Two-sided bounds for a Dirac particle in a Woods–Saxon well

In the continuum in three dimensions (ħ = c = 1, unit mass), the radial Dirac equations are G′ + κG/r = (1 + E − V)F and F′ − κF/r = (1 − E + V)G, with V = −0.3/(1 + e^(r − 10)). Bound the lowest level above −1 for κ = −1 (1s1/2), κ = −2 (2p3/2) and κ = 1 (2p1/2). Errors are relative to the binding energy 1 − E.

Bounds are rounded outwards (lower ones down, upper ones up). Errors come from the printed numbers.

Eliminating F shows that Q = ∫[(G′ + κG/r)²/(1 + E − V) + (1 − E + V)G²] dr vanishes on an eigenfunction. Its denominator is positive for E > −1, as V ≤ 0. Completing the square with any guess y(r) for −F/G gives Q ≥ ∫(1 + y²)(L − E)G² dr, where L = V + (1 − y² + y′ − 2κy/r)/(1 + y²). So E ≥ inf L. Since Q falls as E rises, any G with Q < 0 at a trial energy under 1 puts a level below it (Talman's minimax). Averages are taken in G². From a simple start, and with coefficients from convex optimization, each step adds the term that does best and can be rounded and proved in interval arithmetic, with near ties going to the shorter formula. A few of the others, picked by rank, are compared with it, using unrounded and uncertified optima. The tables give L at a few radii, the lower bound's error, and the time to round and prove it. Errors are measured from the middle of a validated node count's interval.

Take κ = −1 (1s1/2).
1. With y = 0.08, L = V + (0.9936 + 0.16/r)/1.0064 ≥ 0.719, tightest at r ≈ 5.9.
2. Adding r/√(400 + r²) removes 46% of the error. That gain would be 93% as large with e^(−0.05r) and 25% with 1/(2 + r). The constant drops out. With y = 0.37r/√(400 + r²), y′ + 2y/r = 0.74(600 + r²)/(400 + r²)^(3/2) and L ≥ 0.733, tightest at r ≈ 6.5.
A node count gives 0.74935 < E < 0.74936.
step | L(1) | L(3.1) | L(5.1) | L(7.4) | L(10) | error | time
1 | 0.846 | 0.739 | 0.721 | 0.730 | 0.853 | 12% | 30 ms
2 | 0.755 | 0.748 | 0.738 | 0.737 | 0.842 | 6.5% | 0.1 s
G = r e^(−0.3r) has ⟨V⟩ ≈ −0.27576 and ⟨0.3²/(1.769 − V)⟩ ≈ 0.04406, whose sum is below −0.231, so E ≤ 0.769 (7.8%). G = r e^(−0.025r²) has ⟨V⟩ ≈ −0.286683 and ⟨(0.05r)²/(1.7507 − V)⟩ ≈ 0.037284, whose sum is below −0.2493, so E ≤ 0.7507 (0.54%). The Schrödinger equation gives about 0.7494300, rest mass included, which only the node count excludes.

Take κ = −2 (2p3/2).
1. With y = 0.14, L = V + (0.9804 + 0.56/r)/1.0196 ≥ 0.754, tightest at r ≈ 6.8.
2. Adding r/(400 + r²) removes 39% of the error. That gain would be 94% as large with r e^(−0.5r). The constant drops out. With y = 10r/(400 + r²), y′ + 4y/r = 10(2000 + 3r²)/(400 + r²)² and L ≥ 0.77, tightest at r ≈ 7.1.
3. Adding r/(100 + r²) removes 44% of the error. That gain would be 69% as large with r/√(25 + r²). With y = 21r/(400 + r²) − 3.6r/(100 + r²), y′ + 4y/r = 21(2000 + 3r²)/(400 + r²)² − 3.6(500 + 3r²)/(100 + r²)² and L ≥ 0.781, tightest at r ≈ 7.2.
A node count gives 0.79522 < E < 0.79523.
step | L(2) | L(4.4) | L(6.3) | L(8.3) | L(10) | error | time
1 | 0.936 | 0.787 | 0.756 | 0.774 | 0.866 | 20% | 30 ms
2 | 0.818 | 0.795 | 0.774 | 0.783 | 0.862 | 12% | 80 ms
3 | 0.786 | 0.790 | 0.783 | 0.790 | 0.856 | 6.9% | 0.2 s
G = r² e^(−0.4r) has ⟨V⟩ ≈ −0.26131 and ⟨0.4²/(1.816 − V)⟩ ≈ 0.07713, whose sum is below −0.184, so E ≤ 0.816 (10%). G = r² e^(−0.0291r²) has ⟨V⟩ ≈ −0.274661 and ⟨(0.0582r)²/(1.7966 − V)⟩ ≈ 0.071252, whose sum is below −0.2034, so E ≤ 0.7966 (0.67%).

Take κ = 1 (2p1/2).
1. With y = −1.46/r + 0.14, y′ − 2y/r = 4.38/r² − 0.28/r and L ≥ 0.753, tightest at r ≈ 0 and 6.9.
2. Adding r/(400 + r²) removes 69% of the error. That gain would be 92% as large with r e^(−0.05r). With y = −0.7/r − 0.35 + 26.3r/(400 + r²), y′ − 2y/r = 2.1/r² + 0.7/r − 26.3(400 + 3r²)/(400 + r²)² and L ≥ 0.781, tightest at r ≈ 3.3, 7.5 and ∞.
A node count gives 0.79381 < E < 0.79382.
step | L(2) | L(4.3) | L(6.3) | L(8.3) | L(10) | error | time
1 | 0.892 | 0.790 | 0.756 | 0.774 | 0.866 | 20% | 0.1 s
2 | 0.820 | 0.786 | 0.786 | 0.787 | 0.845 | 6.2% | 0.2 s
G = r² e^(−0.39r) has ⟨V⟩ ≈ −0.25763 and ⟨(3/r − 0.39)²/(1.815 − V)⟩ ≈ 0.07208, whose sum is below −0.185, so E ≤ 0.815 (10%). G = r² e^(−0.0288r²) has ⟨V⟩ ≈ −0.273960 and ⟨(3/r − 0.0576r)²/(1.7953 − V)⟩ ≈ 0.069176, whose sum is below −0.2047, so E ≤ 0.7953 (0.72%).

Without the node counts, the best bounds above put E(−2) − E(−1) between 0.030 and 0.064, and E(1) − E(−2) between −0.016 and 0.015, which leaves the sign of this spin–orbit splitting open.